Which cubic operators a lower bound can do without

Example 1: molecular silicon dioxide with its Si–O3 bond stretched to 2.30 Å, in 6-31G

Molecular silicon dioxide (O₂Si, SMILES O=[Si]=O, with its heavy atoms numbered from the left), with its Si–O3 bond stretched from 1.49 to 2.30 Å. Its nuclei are fixed at these points, in Å:
O1 0 0 1.707
Si 0 0 0.216
O3 0 0 −2.084
We keep 16 electrons in 24 localized RHF/6-31G orbitals, and freeze 14 core electrons. Filled in Hartree–Fock: 1 = sp(O1), 2 = σ(O1–Si), 3 = πx(O1–Si), 4 = πy(O1–Si), 5 = σ(Si–O3), 6 = s(O3), 7 = px(O3), 8 = py(O3). Empty: 9 = σ*(O1–Si), 10 = πx*(O1–Si), 11 = πy*(O1–Si), 12 = σ*(Si–O3). Outer (empty, and beyond the valence shells): 13–16 = s, px, py, pz on O1; 17–20 = s, px, py, pz on Si; 21–24 = s, px, py, pz on O3.

H is the Hamiltonian in these orbitals, defined by its integrals rounded to doubles, and E₀ is its lowest singlet energy, in this finite basis and not the continuum. Energies are in millihartree, measured from the Hartree–Fock energy, rounded to −438.37765 hartree. Hartree–Fock means the solution that our iterations reach, which need not be the lowest. Bounds are proved, rounding errors included, and other numbers are only computed. The bounds are rounded outwards, and the windows between them come from the printed numbers. A solve can stop short of its optimum, usually by under 0.1 millihartree, so two solves of the same program can differ slightly.

A lower bound L comes from a semidefinite program that writes H − L as a sum of squares, plus terms that vanish at this electron number and spin. The P, Q and G conditions supply the squares O†O in which O is a sum of terms a_p a_q (P), of terms a†_p a†_q (Q), or of terms a†_p a_q and a constant (G). The T2′ condition supplies (C + u)†(C + u) + (C + v)(C + v)†, whose three-body parts cancel. Here C is a sum of cubic terms a†_p a_q a_r, and u and v are sums of single annihilators. We use the doublet part of T2′, in which C has spin ½ and is a sum of terms E_pq a_r, where E_pq = a†_p↑ a_q↑ + a†_p↓ a_q↓. The dual program minimizes the energy over one- and two-electron density matrices that give the vanishing terms a zero mean and no allowed square a negative one. No real state need have these relaxed density matrices. A square's mean is a quadratic form in its coefficients, so each condition says that this form's matrix has no negative eigenvalue. To write it, we normal-order the terms with respect to Hartree–Fock, and count distinct products of spin-orbital operators as orthonormal.

An upper bound comes from a trial state, for which we try two or more choices of orbitals and starting point, suggested by a rough solve with T2′, and keep the most promising. Apart from the bound, we compute the state's second-order perturbation correction, from a random sample of its terms if there are too many to sum.

A selected-CI trial state of about 2 million determinants in localized orbitals gives E₀ ≤ −326.5, and second-order perturbation theory would lower its energy by 2.0. P, Q and G give E₀ ≥ −425.5, so the window between the bounds is 99.0 wide.

The whole T2′ matrix has rows for 24³ = 13824 index triples pqr. It gives E₀ ≥ −338.8, a window of 12.3. We now shrink it. Each round tries removing each of several sets of triples, solves again, and keeps the removal that loses least per triple. We stop after 11 rounds, or sooner if we have lost 40% of the whole matrix's gain or have fewer than four candidates.

The sets are built from these groups of orbitals. A group's change in occupation is the sum of |occupation − Hartree–Fock occupation| over its orbitals.
group | orbitals | change in occupation in the trial state
sp(O1) | 1 | 0.055
σ(O1–Si) | 2, 9 | 0.081
π(O1–Si) | 3, 4, 10, 11 | 0.382
σ(Si–O3) | 5, 12 | 0.384
filled(O3) | 6–8 | 0.220
outer s | 13, 17, 21 | 0.022
outer p | 14–16, 18–20, 22–24 | 0.083

Two measures of a set come from the present certificate, before any new solve. Its weight is its share of the squared coefficients of all the cubic terms. Its deletion cost is the mean that the squares would have at the relaxed density matrices, where they now vanish, if we just deleted those terms.

We consider the sets of triples with at least k indices in a union of up to k groups, for k = 1, 2 or 3. A round's candidates are those that hold between 5% and 60% of the remaining triples, counting as one any that would remove the same triples. We measure them all, or a random 50 if there are more. If there are more than eight, we try the five with the lowest ratio of deletion cost to (triples removed)^1.5, and three others at random.

Round 1, with 13824 triples. We try 8 of the 54 candidates.
set | triples | weight | deletion cost
(a) at least one index in outer s | 4563 | 26% | 33.6
(b) all three indices in outer p | 729 | 3.5% | 2.1
(c) at least two indices in outer p | 4374 | 28% | 21.5
(d) all three indices in π(O1–Si) ∪ outer p | 2197 | 20% | 48.8
(e) all three indices in filled(O3) ∪ outer p | 1728 | 15% | 49.3
(f) all three indices in outer s ∪ outer p | 1728 | 7.1% | 3.8
(g) all three indices in σ(O1–Si) ∪ outer s ∪ outer p | 2744 | 14% | 16.9
(h) all three indices in π(O1–Si) ∪ σ(Si–O3) ∪ filled(O3) | 729 | 21% | 104
Losses (here and below, from the unrounded bounds), smallest first: (b) 0.36, (f) 0.71, (g) 6.4, (c) 8.2, (d) 11.0, (e) 13.3, (a) 34.2, (h) 37.9.
We remove (f), which leaves E₀ ≥ −339.5, a window of 13.0.

Round 2, with 12096 triples. We try 8 of the 48 candidates.
set | triples | weight | deletion cost
(a) at least one index in filled(O3) | 4563 | 37% | 118
(b) at least one index in outer s | 3564 | 23% | 32.3
(c) at least two indices in outer p | 2916 | 25% | 15.4
(d) at least two indices in sp(O1) ∪ outer p | 3742 | 32% | 39.4
(e) at least two indices in σ(O1–Si) ∪ outer p | 4592 | 35% | 47.9
(f) at least two indices in outer s ∪ outer p | 5184 | 44% | 30.2
(g) all three indices in sp(O1) ∪ π(O1–Si) ∪ outer p | 2015 | 20% | 66.1
(h) all three indices in σ(O1–Si) ∪ outer s ∪ outer p | 1016 | 5.7% | 11.0
Losses, smallest first: (h) 5.7, (c) 7.7, (f) 15.9, (g) 17.3, (d) 19.0, (e) 27.3, (b) 34.2, (a) 40.9.
We remove (c), which leaves E₀ ≥ −347.2, a window of 20.7.

Round 3, with 9180 triples. We try 8 of the 52 candidates.
set | triples | weight | deletion cost
(a) at least one index in σ(O1–Si) | 2690 | 28% | 46.1
(b) at least one index in π(O1–Si) | 4852 | 38% | 106
(c) at least one index in filled(O3) | 3834 | 35% | 87.6
(d) at least one index in outer s | 3564 | 39% | 28.3
(e) at least two indices in sp(O1) ∪ σ(O1–Si) | 594 | 17% | 27.3
(f) at least two indices in sp(O1) ∪ filled(O3) | 1024 | 21% | 71.4
(g) at least two indices in outer s ∪ outer p | 2268 | 33% | 10.5
(h) all three indices in π(O1–Si) ∪ outer s ∪ outer p | 1396 | 13% | 36.5
Losses, smallest first: (g) 8.2, (h) 15.0, (e) 17.9, (f) 25.9, (d) 33.5, (a) 38.6, (c) 40.1, (b) 54.1.
We remove (g), which leaves E₀ ≥ −355.4, a window of 28.9.

Round 4, with 6912 triples. We try 8 of the 49 candidates.
set | triples | weight | deletion cost
(a) at least one index in σ(O1–Si) | 2312 | 41% | 43.6
(b) at least one index in π(O1–Si) | 4096 | 47% | 101
(c) at least one index in filled(O3) | 3267 | 30% | 87.9
(d) at least one index in outer s | 1296 | 19% | 22.6
(e) at least one index in outer p | 3888 | 35% | 79.4
(f) at least two indices in σ(O1–Si) ∪ outer s | 632 | 23% | 18.0
(g) at least two indices in π(O1–Si) ∪ σ(Si–O3) | 2160 | 34% | 93.0
(h) all three indices in π(O1–Si) ∪ filled(O3) ∪ outer s | 784 | 14% | 39.0
Losses, smallest first: (f) 13.6, (h) 22.7, (d) 25.2, (a) 36.1, (c) 36.4, (e) 42.7, (b) 51.2, (g) 54.6.
We remove (e), which leaves E₀ ≥ −398.2, a window of 71.7.

Of the 86.7 that the whole matrix gains over P, Q and G, 88% of the triples keep 99%, 66% of the triples keep 90% and 22% of the triples keep 31%.

Example 2: nitroxyl with its N–O bond stretched to 1.35 Å, in 6-31G

The definitions and methods carry over from above, with every symbol now referring to this example.

Nitroxyl (HNO, SMILES N=O), with its N–O bond stretched from 1.20 to 1.35 Å. Its nuclei are fixed at these points, in Å:
N 0.169 0.63 0
O −0.057 −0.701 0
H −0.731 1.194 0
We keep 12 electrons in 18 localized RHF/6-31G orbitals, and freeze 4 core electrons. Filled in Hartree–Fock: 1 = sp(N), 2 = σ(N–O), 3 = πz(N–O), 4 = σ(N–H), 5 = s(O), 6 = p(O). Empty: 7 = σ*(N–O), 8 = πz*(N–O), 9 = σ*(N–H). Outer (empty, and beyond the valence shells): 10–13 = s, px, py, pz on N; 14–17 = s, px, py, pz on O; 18 = s on H.

Energies are in millihartree, measured from the Hartree–Fock energy, rounded to −129.68302 hartree.

A selected-CI trial state of about 1.9 million determinants in localized orbitals gives E₀ ≤ −286.7, and second-order perturbation theory would lower its energy by 0.07. P, Q and G give E₀ ≥ −349.4, so the window between the bounds is 62.7 wide.

The whole T2′ matrix has rows for 18³ = 5832 index triples pqr. It gives E₀ ≥ −289.4, a window of 2.7. We now shrink it.

We sort the orbitals into classes: n = 1, 5, 6 (filled, on one atom); f = 2–4 (other filled); e = 7–18 (empty). A pattern such as e†ne stands for the terms a†_p a_q a_r with p in e, one of q and r in n and the other in e.

We consider the patterns with a class for every index.

Round 1, with 5832 triples.
set | triples | weight | deletion cost
n†ee | 432 | 0.7% | 21.6
f†ee | 432 | 2.2% | 68.2
e†ne | 864 | 23% | 8.9
e†fe | 864 | 18% | 14.6
e†ee | 1728 | 27% | 9.1
Losses (here and below, from the unrounded bounds), smallest first: e†ee 4.0, n†ee 4.0, f†ee 4.0, e†ne 5.4, e†fe 5.4.
We remove e†ee, which leaves E₀ ≥ −293.5, a window of 6.8.

Round 2, with 4104 triples. We try 8 of the 9 candidates.
set | triples | weight | deletion cost
n†ne | 216 | 3.9% | 2.4
n†fe | 216 | 1.1% | 0.99
n†ee | 432 | 0.4% | 12.7
f†ne | 216 | 2.0% | 6.5
f†fe | 216 | 4.2% | 8.8
f†ee | 432 | 0.9% | 29.6
e†ne | 864 | 34% | 12.5
e†fe | 864 | 34% | 21.8
Losses, smallest first: n†fe 0.96, f†ne 1.4, f†fe 1.8, n†ne 2.3, n†ee 3.5, f†ee 3.8, e†ne 8.8, e†fe 10.6.
We remove n†fe, which leaves E₀ ≥ −294.4, a window of 7.7.

Round 3, with 3888 triples.
set | triples | weight | deletion cost
n†ne | 216 | 3.2% | 2.2
n†ee | 432 | 0.3% | 10.5
f†ne | 216 | 2.4% | 7.8
f†fe | 216 | 3.8% | 8.6
f†ee | 432 | 0.8% | 28.4
e†nf | 216 | 1.5% | 52.6
e†ne | 864 | 36% | 14.1
e†fe | 864 | 32% | 21.3
Losses, smallest first: f†ne 1.6, f†fe 1.7, n†ne 2.4, n†ee 3.4, f†ee 4.0, e†ne 9.7, e†fe 10.7, e†nf 13.0.
We remove f†ne, which leaves E₀ ≥ −296.0, a window of 9.3.

Round 4, with 3672 triples.
set | triples | weight | deletion cost
n†ne | 216 | 3.7% | 3.0
n†ee | 432 | 0.3% | 11.3
f†fe | 216 | 4.3% | 11.6
f†ee | 432 | 0.8% | 26.5
e†nf | 216 | 1.1% | 37.2
e†ne | 864 | 31% | 11.0
e†fe | 864 | 37% | 23.0
Losses, smallest first: f†fe 2.1, n†ne 3.0, n†ee 3.5, f†ee 4.3, e†ne 9.3, e†fe 11.8, e†nf 13.5.
We remove n†ee, which leaves E₀ ≥ −299.5, a window of 12.8.

Round 5, with 3240 triples.
set | triples | weight | deletion cost
n†ne | 216 | 3.7% | 3.2
f†fe | 216 | 4.8% | 11.6
f†ee | 432 | 0.4% | 12.8
e†nf | 216 | 1.1% | 38.5
e†ne | 864 | 30% | 11.9
e†fe | 864 | 36% | 26.3
Losses, smallest first: f†fe 2.2, n†ne 3.3, f†ee 3.7, e†ne 11.0, e†fe 13.4, e†nf 16.6.
We remove f†ee, which leaves E₀ ≥ −303.2, a window of 16.5.

Round 6, with 2808 triples.
set | triples | weight | deletion cost
n†ne | 216 | 3.8% | 3.4
f†fe | 216 | 6.6% | 17.2
e†nf | 216 | 1.1% | 39.0
e†ne | 864 | 27% | 12.2
e†fe | 864 | 38% | 31.6
Losses, smallest first: f†fe 3.1, n†ne 3.8, e†ne 11.7, e†fe 15.9, e†nf 19.5.
We remove e†ne, which leaves E₀ ≥ −314.9, a window of 28.2.

Of the 60.0 that the whole matrix gains over P, Q and G, 63% of the triples keep 89% and 33% of the triples keep 58%.

Example 3: nitroxyl, in 6-31G

The definitions and methods carry over from above, with every symbol now referring to this example.

Nitroxyl (HNO, SMILES N=O). Its nuclei are fixed at these points, in Å:
N 0.157 0.557 0
O −0.044 −0.627 0
H −0.743 1.12 0
We keep 12 electrons in 18 localized RHF/6-31G orbitals, and freeze 4 core electrons. Filled in Hartree–Fock: 1 = sp(N), 2 = σ(N–O), 3 = πz(N–O), 4 = σ(N–H), 5 = sp(O), 6 = p(O). Empty: 7 = σ*(N–O), 8 = πz*(N–O), 9 = σ*(N–H). Outer (empty, and beyond the valence shells): 10–13 = s, px, py, pz on N; 14–17 = s, px, py, pz on O; 18 = s on H.

Energies are in millihartree, measured from the Hartree–Fock energy, rounded to −129.71250 hartree.

A selected-CI trial state of about 1 million determinants in localized orbitals gives E₀ ≤ −257.1, and second-order perturbation theory would lower its energy by 0.16. P, Q and G give E₀ ≥ −317.4, so the window between the bounds is 60.3 wide.

The whole T2′ matrix has rows for 18³ = 5832 index triples pqr. It gives E₀ ≥ −259.3, a window of 2.2. We now shrink it.

We sort the orbitals into classes: n = 1, 5, 6 (filled, on one atom); f = 2–4 (other filled); e = 7–9 (empty valence); o = 10–18 (outer). A pattern such as o†no stands for the terms a†_p a_q a_r with p in o, one of q and r in n and the other in o, and ∗ is any orbital.

We consider the patterns with at most one ∗.

Round 1, with 5832 triples. We try 8 of the 27 candidates.
set | triples | weight | deletion cost
n†o∗ | 729 | 1.7% | 14.4
o†no | 486 | 18% | 4.0
o†fo | 486 | 9.4% | 1.2
o†oo | 729 | 2.9% | 0.32
o†o∗ | 2187 | 48% | 8.6
∗†fe | 324 | 8.8% | 8.6
∗†fo | 972 | 13% | 4.8
∗†oo | 1458 | 3.5% | 8.7
Losses (here and below, from the unrounded bounds), smallest first: o†oo 0.18, o†fo 0.55, o†no 1.0, ∗†fo 1.4, ∗†oo 1.5, n†o∗ 3.1, o†o∗ 4.4, ∗†fe 5.2.
We remove o†oo, which leaves E₀ ≥ −259.5, a window of 2.4.

Round 2, with 5103 triples. We try 8 of the 26 candidates.
set | triples | weight | deletion cost
n†n∗ | 297 | 15% | 6.6
e†o∗ | 729 | 7.2% | 3.6
o†fo | 486 | 10% | 1.3
o†o∗ | 1458 | 48% | 8.9
∗†no | 972 | 24% | 5.1
∗†fo | 972 | 14% | 3.9
∗†eo | 972 | 20% | 19.4
∗†oo | 729 | 0.6% | 7.7
Losses, smallest first: o†fo 0.86, e†o∗ 1.3, ∗†oo 1.3, ∗†fo 1.7, ∗†no 2.8, n†n∗ 4.0, o†o∗ 4.2, ∗†eo 4.3.
We remove ∗†fo, which leaves E₀ ≥ −261.2, a window of 4.1.

Round 3, with 4131 triples. We try 8 of the 24 candidates.
set | triples | weight | deletion cost
e†n∗ | 297 | 6.6% | 32.2
e†oo | 243 | 0.3% | 0.18
e†o∗ | 567 | 4.8% | 1.5
o†no | 486 | 25% | 5.5
o†n∗ | 891 | 28% | 46.3
o†eo | 486 | 22% | 3.1
o†e∗ | 891 | 27% | 7.3
∗†no | 972 | 30% | 6.4
Losses, smallest first: e†oo 0.25, e†o∗ 1.4, o†no 1.9, o†eo 2.2, ∗†no 3.8, e†n∗ 7.2, o†e∗ 7.4, o†n∗ 12.3.
We remove e†oo, which leaves E₀ ≥ −261.4, a window of 4.3.

Round 4, with 3888 triples. We try 8 of the 23 candidates.
set | triples | weight | deletion cost
f†o∗ | 567 | 0.6% | 7.9
e†n∗ | 297 | 6.6% | 32.6
e†o∗ | 324 | 4.5% | 1.6
o†eo | 486 | 20% | 3.3
o†e∗ | 891 | 26% | 7.8
o†o∗ | 972 | 47% | 9.6
∗†no | 972 | 31% | 7.4
∗†oo | 486 | 0.2% | 6.3
Losses, smallest first: e†o∗ 1.2, o†eo 2.2, ∗†oo 2.3, ∗†no 4.0, f†o∗ 4.1, o†o∗ 4.8, e†n∗ 7.6, o†e∗ 8.3.
We remove e†o∗, which leaves E₀ ≥ −262.6, a window of 5.5.

Round 5, with 3564 triples. We try 8 of the 20 candidates.
set | triples | weight | deletion cost
n†o∗ | 567 | 1.0% | 11.0
f†e∗ | 297 | 9.7% | 52.2
f†o∗ | 567 | 0.6% | 7.1
o†no | 486 | 27% | 6.5
o†eo | 486 | 24% | 3.7
o†e∗ | 891 | 31% | 8.7
o†o∗ | 972 | 51% | 9.9
∗†no | 810 | 28% | 6.9
Losses, smallest first: o†no 2.1, o†eo 2.7, ∗†no 3.7, f†o∗ 4.4, n†o∗ 5.4, o†o∗ 5.4, f†e∗ 8.0, o†e∗ 9.0.
We remove o†no, which leaves E₀ ≥ −264.7, a window of 7.6.

Round 6, with 3078 triples. We try 8 of the 28 candidates.
set | triples | weight | deletion cost
n†no | 162 | 2.3% | 0.92
n†o∗ | 567 | 2.9% | 15.0
f†no | 162 | 1.1% | 0.29
f†o∗ | 567 | 1.5% | 10.0
o†eo | 486 | 38% | 4.7
o†e∗ | 891 | 46% | 9.8
∗†ne | 324 | 18% | 11.7
∗†no | 324 | 3.4% | 1.3
Losses, smallest first: f†no 0.50, n†no 1.1, ∗†no 1.6, o†eo 3.3, f†o∗ 7.9, ∗†ne 8.2, n†o∗ 8.8, o†e∗ 10.0.
We remove f†no, which leaves E₀ ≥ −265.2, a window of 8.1.

Round 7, with 2916 triples. We try 8 of the 25 candidates.
set | triples | weight | deletion cost
n†no | 162 | 2.4% | 1.0
f†e∗ | 297 | 15% | 51.9
f†o∗ | 405 | 0.4% | 9.4
o†fe | 162 | 2.2% | 1.6
o†eo | 486 | 38% | 4.9
o†e∗ | 891 | 46% | 10.1
∗†eo | 810 | 39% | 17.1
∗†oo | 486 | 0.4% | 10.5
Losses, smallest first: n†no 1.1, o†eo 3.2, o†fe 3.8, ∗†oo 7.2, f†o∗ 7.4, f†e∗ 9.6, o†e∗ 9.9, ∗†eo 11.2.
We remove o†eo, which leaves E₀ ≥ −268.5, a window of 11.4.

Round 8, with 2430 triples. We try 8 of the 30 candidates.
set | triples | weight | deletion cost
n†no | 162 | 5.7% | 0.93
n†n∗ | 297 | 22% | 4.0
f†n∗ | 135 | 8.6% | 2.9
e†e∗ | 135 | 20% | 8.0
o†ne | 162 | 4.9% | 1.7
o†fe | 162 | 5.7% | 1.6
o†e∗ | 405 | 17% | 4.4
∗†ne | 324 | 17% | 5.7
Losses, smallest first: n†no 1.1, f†n∗ 2.3, o†ne 3.3, o†fe 3.7, e†e∗ 5.1, n†n∗ 6.6, o†e∗ 6.7, ∗†ne 7.6.
We remove n†no, which leaves E₀ ≥ −269.6, a window of 12.5.

Round 9, with 2268 triples. We try 8 of the 29 candidates.
set | triples | weight | deletion cost
f†oo | 243 | 0.4% | 3.6
e†f∗ | 135 | 16% | 43.4
o†ne | 162 | 5.0% | 1.7
o†fe | 162 | 6.1% | 1.6
o†f∗ | 405 | 9.0% | 24.8
o†e∗ | 405 | 18% | 4.5
∗†ne | 324 | 18% | 5.5
∗†ee | 162 | 15% | 32.9
Losses, smallest first: o†ne 3.5, f†oo 3.9, o†fe 3.9, o†e∗ 6.7, ∗†ee 6.7, ∗†ne 8.1, e†f∗ 12.0, o†f∗ 12.4.
We remove f†oo, which leaves E₀ ≥ −273.5, a window of 16.4.

Round 10, with 2025 triples. We try 8 of the 26 candidates.
set | triples | weight | deletion cost
n†o∗ | 405 | 1.0% | 9.9
f†eo | 162 | 0.4% | 4.1
o†ne | 162 | 5.2% | 1.9
o†fe | 162 | 5.6% | 1.7
o†e∗ | 405 | 17% | 4.9
∗†ne | 324 | 18% | 6.7
∗†ff | 162 | 16% | 40.0
∗†fe | 324 | 25% | 9.9
Losses, smallest first: o†ne 3.8, f†eo 3.9, o†fe 4.0, n†o∗ 6.6, o†e∗ 7.2, ∗†ne 8.2, ∗†fe 10.1, ∗†ff 12.1.
We remove n†o∗, which leaves E₀ ≥ −280.1, a window of 23.0.

Round 11, with 1620 triples. We try 8 of the 22 candidates.
set | triples | weight | deletion cost
f†n∗ | 135 | 12% | 5.8
f†eo | 162 | 0.2% | 2.8
e†n∗ | 135 | 8.3% | 24.4
o†ne | 162 | 5.6% | 2.6
o†fe | 162 | 5.9% | 2.0
o†e∗ | 405 | 16% | 6.0
∗†ne | 324 | 19% | 10.4
∗†fe | 324 | 28% | 14.0
Losses, smallest first: f†eo 2.4, f†n∗ 2.5, o†ne 4.3, o†fe 4.4, o†e∗ 8.1, ∗†ne 8.1, ∗†fe 9.8, e†n∗ 11.2.
We remove f†eo, which leaves E₀ ≥ −282.5, a window of 25.4.

Of the 58.1 that the whole matrix gains over P, Q and G, 88% of the triples keep 100%, 50% of the triples keep 90% and 25% of the triples keep 60%.